Bounds without integrals for a linear-plus-quadratic potential in three dimensions

(a) A particle in three dimensions has H = −∇² + V with V = 9r² + r/4 (ħ²/2m = 1). E₀ is its lowest energy. Enclose E₀ between the extremes of local energies.
(b) As in (a), with V = 9r² + r.
(c) As in (a), with V = 9r² + 2r.

Bounds are rounded outwards (lower ones down, upper ones up). Gaps and percentages come from the rounded numbers as printed.

(a) The ground state has no node, so work among radial states. Here ∇²ψ = ψ″ + 2ψ′/r, with weight r².

The positive function φ = exp(−∫W dr) has the local energy U = Hφ/φ = V + div W − W², where div W = W′ + 2W/r. Barta's inequality gives E₀ ≥ inf U. If φ has finite energy, its energy is an average of U, so E₀ ≤ sup U too.

With W = ar, U = (9 − a²)r² + r/4 + 3a, and inf U is largest near a = 3.00. For W = 3r,
  div W = 9 and W² = 9r²
  U = r/4 + 9
  U − 9 = r/4 ≥ 0
so E₀ ≥ 9.

The same form can make sup U small instead. For W = 91r/30,
  div W = 91/10 and W² = 8281r²/900
  U = −181r²/900 + r/4 + 91/10
  2937/320 − U = 181r²/900 − r/4 + 5/64 = (1/5)(r − 5/8)² + r²/900 ≥ 0
so E₀ ≤ 2937/320 < 9.179. Here φ = e^(−91r²/60) decays.

With W = br + a, U = (9 − b²)r² + (1/4 − 2ab)r + 3b − a² + 2a/r, and inf U is largest near a = 0.0207 and b = 3.00. For W = 3r + 1/40,
  div W = 9 + 1/(20r) and W² = 9r² + 3r/20 + 1/1600
  U = r/10 + 14399/1600 + 1/(20r)
  r(U − 457/50) = r²/10 − 9r/64 + 1/20 = (1/10)(r − 45/64)² + 23/40960 ≥ 0
so E₀ ≥ 457/50 = 9.14.

So 9.140 ≤ E₀ ≤ 9.179, a gap of 0.43% of the zero-point energy. Numerically (uncertified) E₀ ≈ 9.1625. On the same scale the lower bounds 9.000 and 9.140 miss it by 1.8% and 0.25%, and the upper by 0.18%.

(b) With W = ar, U = (9 − a²)r² + r + 3a, and inf U is largest near a = 3.00. For W = 3r,
  div W = 9 and W² = 9r²
  U = r + 9
  U − 9 = r ≥ 0
so E₀ ≥ 9.

The same form can make sup U small instead. For W = 25r/8,
  div W = 75/8 and W² = 625r²/64
  U = −49r²/64 + r + 75/8
  3803/392 − U = 49r²/64 − r + 16/49 = (49/64)(r − 32/49)² ≥ 0
so E₀ ≤ 3803/392 < 9.702. Here φ = e^(−25r²/16) decays.

With W = br + a, U = (9 − b²)r² + (1 − 2ab)r + 3b − a² + 2a/r, and inf U is largest near a = 0.0813 and b = 3.00. For W = 3r + 1/10,
  div W = 9 + 1/(5r) and W² = 9r² + 3r/5 + 1/100
  U = 2r/5 + 899/100 + 1/(5r)
  r(U − 191/20) = 2r²/5 − 14r/25 + 1/5 = (2/5)(r − 7/10)² + 1/250 ≥ 0
so E₀ ≥ 191/20 = 9.55.

So 9.550 ≤ E₀ ≤ 9.702, a gap of 1.6% of the zero-point energy. Numerically (uncertified) E₀ ≈ 9.6455. On the same scale the lower bounds 9.000 and 9.550 miss it by 6.7% and 0.99%, and the upper by 0.59%.

(c) With W = ar, U = (9 − a²)r² + 2r + 3a, and inf U is largest near a = 3.00. For W = 3r,
  div W = 9 and W² = 9r²
  U = 2r + 9
  U − 9 = 2r ≥ 0
so E₀ ≥ 9.

The same form can make sup U small instead. For W = 13r/4,
  div W = 39/4 and W² = 169r²/16
  U = −25r²/16 + 2r + 39/4
  52/5 − U = 25r²/16 − 2r + 13/20 = (25/16)(r − 16/25)² + 1/100 ≥ 0
so E₀ ≤ 52/5 = 10.4. Here φ = e^(−13r²/8) decays.

With W = br + a, U = (9 − b²)r² + (2 − 2ab)r + 3b − a² + 2a/r, and inf U is largest near a = 0.159 and b = 3.00. For W = 3r + 1/6,
  div W = 9 + 1/(3r) and W² = 9r² + r + 1/36
  U = r + 323/36 + 1/(3r)
  r(U − 81/8) = r² − 83r/72 + 1/3 = (r − 83/144)² + 23/20736 ≥ 0
so E₀ ≥ 81/8 = 10.125.

So 10.125 ≤ E₀ ≤ 10.400, a gap of 2.7% of the zero-point energy. Numerically (uncertified) E₀ ≈ 10.2796. On the same scale the lower bounds 9.000 and 10.125 miss it by 12% and 1.5%, and the upper by 1.2%.